An image state outside a metal in a parallel magnetic field

The image charge is 1, and its plane lies β = 3 behind the wall, so v = 0.25/(z + 3). In atomic units H = −½ d²/dz² + V on the continuum z > 0, with a hard wall at 0 and V = −v + 0.00005z², for B = 0.01 and an orbit centred on the wall. Enclose E, the second level.

Bounds are rounded outwards (lower ones down, upper ones up), and coefficients so as to lower each tangent and raise the parabola; even an exact value may get a small safety margin. Gaps and percentages come from the printed numbers.

Near 0, v ≈ 1/12 − (1/36)z, and far out v ≈ 0.25/z − 0.75/z². Since V ≥ −0.25/z, the Coulomb level with one node, n = 2, gives E ≥ −0.25²/(2·2²) = −1/128. V is convex in 1/z, so it lies above its tangent at z = 12, 0.01826 − 0.3329/z. Hence E ≥ 0.01826 − 0.3329²/(2·2²) ≥ 0.0044. V is concave in z², so it lies below the parabola −0.01781 + 0.00006839z² that touches at z = 17. Its frequency is ω = √0.00013678, so E ≤ −0.01781 + 3.5ω ≤ 0.02313.

Some values, each from the unrounded v:
z | z·v | V | tangent | parabola
0.5 | 0.0357 | −0.0714 | −0.648 | −0.0178
2 | 0.100 | −0.0498 | −0.148 | −0.0175
4 | 0.143 | −0.0349 | −0.0650 | −0.0167
8 | 0.182 | −0.0195 | −0.0234 | −0.0134
10 | 0.192 | −0.0142 | −0.0150 | −0.0110
20 | 0.217 | 0.00913 | 0.00162 | 0.00955
40 | 0.233 | 0.0742 | 0.00994 | 0.0916
80 | 0.241 | 0.317 | 0.0141 | 0.420

Temple's E ≥ ⟨H⟩ − variance/(ρ − ⟨H⟩) needs a floor ρ under all but two levels. The tangent at z = 16, with n = 3, gives 0.03632 − 0.5869²/(2·3²) ≥ 0.01718, which is below E. Counting nodes in a staircase below V gives ρ = 0.0399.

Lehmann's and Ritz's bounds from z (1 + αz)exp(−αz), with a geometric sequence of α chosen afresh in each row. The moments (uncertified) are Ritz's, and the variance is that of the mixture with the highest Temple bound. Gaps are relative to the last ⟨v⟩.
functions | first α | ratio | ⟨z⟩ | ⟨v⟩ | variance | lower | upper | gap/⟨v⟩ | seconds, given the α
2 | 0.2 | 1.2 | 16.4 | 0.0177 | 1.4e-4 | 0.0134 | 0.0207 | 0.43 | 0.01
3 | 0.24 | 1.2 | 16.0 | 0.0170 | 4.1e-5 | 0.0171 | 0.0191 | 0.12 | 0.01
4 | 0.2 | 1.2 | 15.2 | 0.0177 | 4.0e-5 | 0.0171 | 0.0189 | 0.11 | 0.02
6 | 0.3 | 1.2 | 15.7 | 0.0170 | 3.9e-6 | 0.01829 | 0.01848 | 0.011 | 0.02
9 | 0.2 | 1.2 | 15.6 | 0.0170 | 7.6e-7 | 0.018393 | 0.018408 | 8.8e-4 | 0.03
13 | 0.1 | 1.2 | 15.6 | 0.0170 | 9.3e-8 | 0.0184042 | 0.0184059 | 1.0e-4 | 0.04
18 | 0.09 | 1.2 | 15.6 | 0.0170 | 3.7e-9 | 0.01840554 | 0.01840568 | 8.2e-6 | 0.05

So 0.01840554 ≤ E ≤ 0.01840568. Half of the variance comes from z < 9.0 with two functions, and from z < 38 with 18. Relative to ⟨v⟩, the earlier lower bounds fall short of the best upper one by 154% (Coulomb) and 82% (tangent).

Varying β:
β | tangent | parabola | lower | upper
1.05 | 0.00159 | 0.0218 | 0.013986 | 0.013989
2.1 | 0.00329 | 0.02255 | 0.016753 | 0.016756
3 | 0.0044 | 0.02313 | 0.018405 | 0.018406
4.2 | 0.00557 | 0.02381 | 0.020065 | 0.020068
8.4 | 0.00859 | 0.02565 | 0.023631 | 0.023634